TM gap above band 2 of a rectangular photonic crystal of square rods, with plane group pm

Light in the plane of an infinite crystal obeys −∇²E = (2πν)² εE, for the field perpendicular to the plane, where ν is 1 over the vacuum wavelength. The cell is spanned by perpendicular vectors of lengths 1 and 1.25. With centres in fractional coordinates, ε = 6 in a square of side 0.36 (parallel to the axes) centred at (1/2, 0.55); ε = 6 in a square of side 0.18 (parallel to the axes) centred at (0, 0.2); and ε = 1 elsewhere. Bound max ν₂(k) and min ν₃(k) over the Brillouin zone.

Bounds, including that on |k|, are rounded outwards (lower ones down, upper ones up). So are the percentages that bound gap/midgap, which come from the printed bounds on ν.

Wave vectors are listed in the reciprocal basis, so exp(2πi G·r) is periodic for integers G = (h, j), and |G|² = h² + 0.64j². The squares fill f = 0.36²/1.25 ≈ 0.1037 and 0.18²/1.25 ≈ 0.02592 of the cell. So ε has mean 1.648 and Fourier coefficients 5 × Σ f F S, where F is the product of sin x/x at x = π × side × each Cartesian component of G, and S is the mean of exp(−2πi G·r) over the centres. These are the first few, with each entry calculated from unrounded values:

G | G² | F | S | coefficient
(0, 1) | 0.64 | 0.869, 0.966 | −0.951 + 0.309i, 0.309 − 0.951i | −0.390 + 0.020i
(1, 0) | 1 | 0.800, 0.948 | −1, 1 | −0.292
(1, 1) | 1.64 | 0.695, 0.916 | 0.951 − 0.309i, 0.309 − 0.951i | 0.379 − 0.224i
(0, 2) | 2.56 | 0.537, 0.869 | 0.809 − 0.588i, −0.809 − 0.588i | 0.134 − 0.230i
(1, 2) | 3.56 | 0.430, 0.823 | −0.809 + 0.588i, −0.809 − 0.588i | −0.267 + 0.068i
(2, 0) | 4 | 0.341, 0.800 | 1, 1 | 0.280
(2, 1) | 4.64 | 0.296, 0.773 | −0.951 + 0.309i, 0.309 − 0.951i | −0.115 − 0.048i

Write [g] for a function's matrix in the kept plane waves. Ritz's method, with [ε], gives upper bounds. By Cauchy–Schwarz, multiplication by a positive g is at least the operator that is [1/g]⁻¹ on those waves and 0 on the rest. Apply that to g = c − ε, with a constant c > 6. The omitted waves then decouple and see ε = c. So replacing [ε] by c − [1/g]⁻¹ gives lower bounds, so long as each omitted wave has |k + G|² ≥ cν².

For example, at k = (0, 1/2) keep the two waves with |k + G|² = 0.16, the next having 1.16. The better standing wave puts 0.1296 + 0.0781 of its square in the squares, so its Ritz value is ν² ≈ 0.16/(0.2077×6 + 0.7923×1), and ν₁ ≤ 0.281. For ν = 0.259, c ≈ 17.29, and the replacement's larger eigenvalue is c − 1/(0.2077×0.088574 + 0.7923×0.061387) ≈ 2.372, at most |k|²/ν² ≈ 2.385. So ν₁ ≥ 0.259 there.

Symmetry and time reversal leave 1/4 of the zone, a quadrilateral with corners Γ = (0, 0), Y = (0, 1/2), X = (1/2, 0) and S = (1/2, 1/2). There |k| ≤ 0.641, so c = (least omitted |G| − 0.641)²/0.74², rounded down, serves up to ν = 0.74. Where a coarse search puts the edges:

waves | next G² | c | ν₂ at Γ | ν₃ at (3/8, 1/2) | time
15 | 4 | 3.37 | ≤ 0.523, no lower bound | ≤ 0.587, no lower bound | 5 ms
47 | 11.56 | 13.9 | [0.502, 0.514] | [0.559, 0.571] | 17 ms
133 | 35.24 | 51.2 | [0.5115, 0.5129] | [0.5680, 0.5695] | 0.1 s
353 | 89.96 | 142 | [0.51245, 0.51274] | [0.56894, 0.56923] | 1.2 s

With 353 waves, the symmetry points and corners have:

k | vacuum ν² | ν₂ | ν₃
Γ | 0, 16/25 (×2) | [0.512, 0.513] | [0.646, 0.647]
Y | 4/25 (×2), 29/25 (×4) | [0.350, 0.351] | [0.688, 0.689]
X | 1/4 (×2), 0.89 (×4) | [0.416, 0.418] | [0.693, 0.694]
S | 0.41 (×4) | [0.491, 0.492] | [0.575, 0.576]

The quadratic form is convex in k. So on a triangle, the top Ritz value in the centre's two lowest states is greatest at a corner, and bounds ν₂ from above. Five triangles give ν₂ ≤ 0.5622:

corners | its ν there
Γ, Y, (1/4, 1/4) | 0.5622, 0.3774, 0.4783
Γ, (1/4, 0), (1/4, 1/4) | 0.5347, 0.5127, 0.4851
(1/4, 0), X, (1/4, 1/4) | 0.5033, 0.4498, 0.5103
(1/4, 1/4), Y, S | 0.4831, 0.3627, 0.5439
(1/4, 1/4), X, S | 0.5164, 0.4400, 0.5238

For ν₃, take the lower-bound form, replace it by its tangent in k at the centre, and add a large penalty, of rank two, on its own two lowest states there. The least eigenvalue is then at most ν₃², and concave in k, so it's least at a corner. Five triangles give ν₃ ≥ 0.5167:

corners | its ν there
Γ, Y, (1/4, 1/4) | 0.5936, 0.6589, 0.5950
Γ, X, (1/4, 1/4) | 0.6114, 0.6135, 0.5914
(1/4, 1/4), Y, (1/4, 1/2) | 0.5893, 0.6748, 0.6034
(1/4, 1/4), (1/4, 1/2), S | 0.5986, 0.5957, 0.5167
(1/4, 1/4), X, S | 0.5672, 0.6683, 0.5192

Now bisect the worst cell repeatedly, each half keeping its parent's bound if that is better.

triangles | max ν₂ ≤ | min ν₃ ≥ | gap/midgap ≥ | time
2 + 2 | 0.6041 | 0.4319 | not proved | 0.6 s
5 + 5 | 0.5622 | 0.5167 | not proved | 1.8 s
20 + 20 | 0.5156 | 0.5620 | 8.6% | 8.4 s
80 + 80 | 0.5128 | 0.5631 | 9.3% | 47 s

So 0.5128 < ν < 0.5631 has no TM mode. Conversely ν₂ ≥ 0.51245 at Γ and ν₃ ≤ 0.5635 at (27/64, 1/2), which encloses both edges and limits the ratio to 9.5%. Before rounding, the cutoff's uncertainty in those two levels makes up 94% of the enclosures' combined width. Those two Ritz states hold 72% and 34% of their electric energy where ε = 6.

TE modes fill this gap: band 2 runs from below 0.382 at Y to above 0.68 at Γ.

With 147 waves and other sizes:

side | max ν₂ | min ν₃
0.33, 0.15 | [0.534, 0.536] | [0.580, 0.583]
0.35, 0.17 | [0.518, 0.521] | [0.568, 0.571]
0.37, 0.19 | [0.503, 0.506] | [0.555, 0.557]
0.39, 0.21 | [0.488, 0.492] | [0.541, 0.544]

Raising ε anywhere lowers every frequency, so 0.536 < ν < 0.541 stays free of TM modes even if each side errs independently by up to 0.03.